Two unequal rooms joined by two doors

The hard box 0 < x < 7, 0 < y < 3 has a thin hard wall at x = 6, open for 0 < y < 1 and 2 < y < 3. Bound the lowest levels of the continuum −∇².

Bounds, including those on the lowest level's shift, are rounded outwards (lower ones down, upper ones up). Gaps, percentages and the shift come from the printed numbers.

Without the wall, the first levels are 58π²/441 = 1.298 and 85π²/441 = 1.902. With the doors shut, the first is 5π²/36 = 1.3707784. At energy E, the mode sin qy with q = mπ/3 has κ = √(q² − E), and with unit value at the wall and zero at both ends, its slope drops there by D = κ(coth 6κ + coth κ).

Weinstein's method lowers the levels by relaxing ψ = 0 on the wall to the single condition ∫gψ dy = 0. Take g = 3 on (1, 1.25), 2 on (1.25, 1.75) and 3 on (1.75, 2), so that G = ∫g sin qy dy = [3 cos(q) − cos(5q/4) + cos(7q/4) − 3 cos(2q)]/q. At E = 1.36:

m | κ | D | G | G²/D ≤
1 | 0.513203i | −7.3064 | 2.3705 | −0.7690
3 | 2.917 | 5.851 | −1.4597 | 0.3642
5 | 5.104 | 10.21 | 0.204 | 0.0041
7 | 7.237 | 14.47 | 0.6728 | 0.0313
9 | 9.352 | 18.70 | −0.7867 | 0.0331
11 | 11.46 | 22.92 | 0.305 | 0.0041
13 | 13.564 | 27.13 | 0.258 | 0.0025
15 | 15.665 | 31.33 | −0.472 | 0.0072
17 | 17.764 | 35.53 | 0.277 | 0.0022
19 | 19.863 | 39.73 | 0.054 | 0.0001

The modes that the table skips have G = 0. The later terms add at most 0.0048, for a total of at most −0.3154. A negative total means that the constraint removes the one level below E, so λ₁ ≥ 1.36. From above, let ψ solve −∇²ψ = Eψ in each room. Across the doors it is piecewise linear, with 0 at the ends and 1 at 0.5 and 1 at 2.5. Its transform is F = [4 sin(q/2) − 2 sin(q) − 2 sin(2q) + 4 sin(5q/2)]/q². At E = 1.37:

m | κ | D | F | F²D ≤
1 | 0.522855i | −116.25 | 0.4887 | −27.76
3 | 2.9154 | 5.848 | 0.811 | 3.85
5 | 5.103 | 10.21 | 0.272 | 0.76
7 | 7.236 | 14.47 | −0.139 | 0.28
9 | 9.352 | 18.70 | −0.090 | 0.16
11 | 11.46 | 22.92 | −0.004 | 0.01
13 | 13.563 | 27.13 | 0.003 | 0.01
15 | 15.664 | 31.33 | 0.032 | 0.04
17 | 17.764 | 35.53 | 0.0236 | 0.02
19 | 19.86 | 39.72 | −0.019 | 0.02

The modes that the table skips have F = 0. The later terms add at most 0.05, for a total of at most −22.56. This has the sign of ∫|∇ψ|² − Eψ², so λ₁ ≤ 1.37. With several functions of each kind the sums become matrices, whose negative eigenvalues count the levels. The first row below starts afresh, with a constant g on each piece of wall and a single hat function in each door, and later rows subdivide these, most finely near the wall's tips.

functions g, ψ | λ₁ | λ₂ | λ₃ | λ₄ | λ₁'s gap/shift | time
1, 2 | 1.3636 to 1.3668 | 2.162 to 2.177 | 3.486 to 3.522 | 4.587 to 4.646 | 52% | 0.1 s
4, 4 | 1.3640 to 1.3655 | 2.164 to 2.171 | 3.492 to 3.509 | 4.635 to 4.642 | 24% | 0.1 s
8, 10 | 1.36444 to 1.36481 | 2.166 to 2.169 | 3.496 to 3.501 | 4.637 to 4.640 | 6.0% | 0.1 s
18, 24 | 1.364595 to 1.364624 | 2.167 to 2.168 | 3.498 to 3.499 | 4.638 to 4.639 | 0.47% | 0.2 s

The shift of λ₁ from the shut room is 0.006154 to 0.006184, and the table divides by the first. That is 8.5% of what removing the wall would give, with 67% of it open.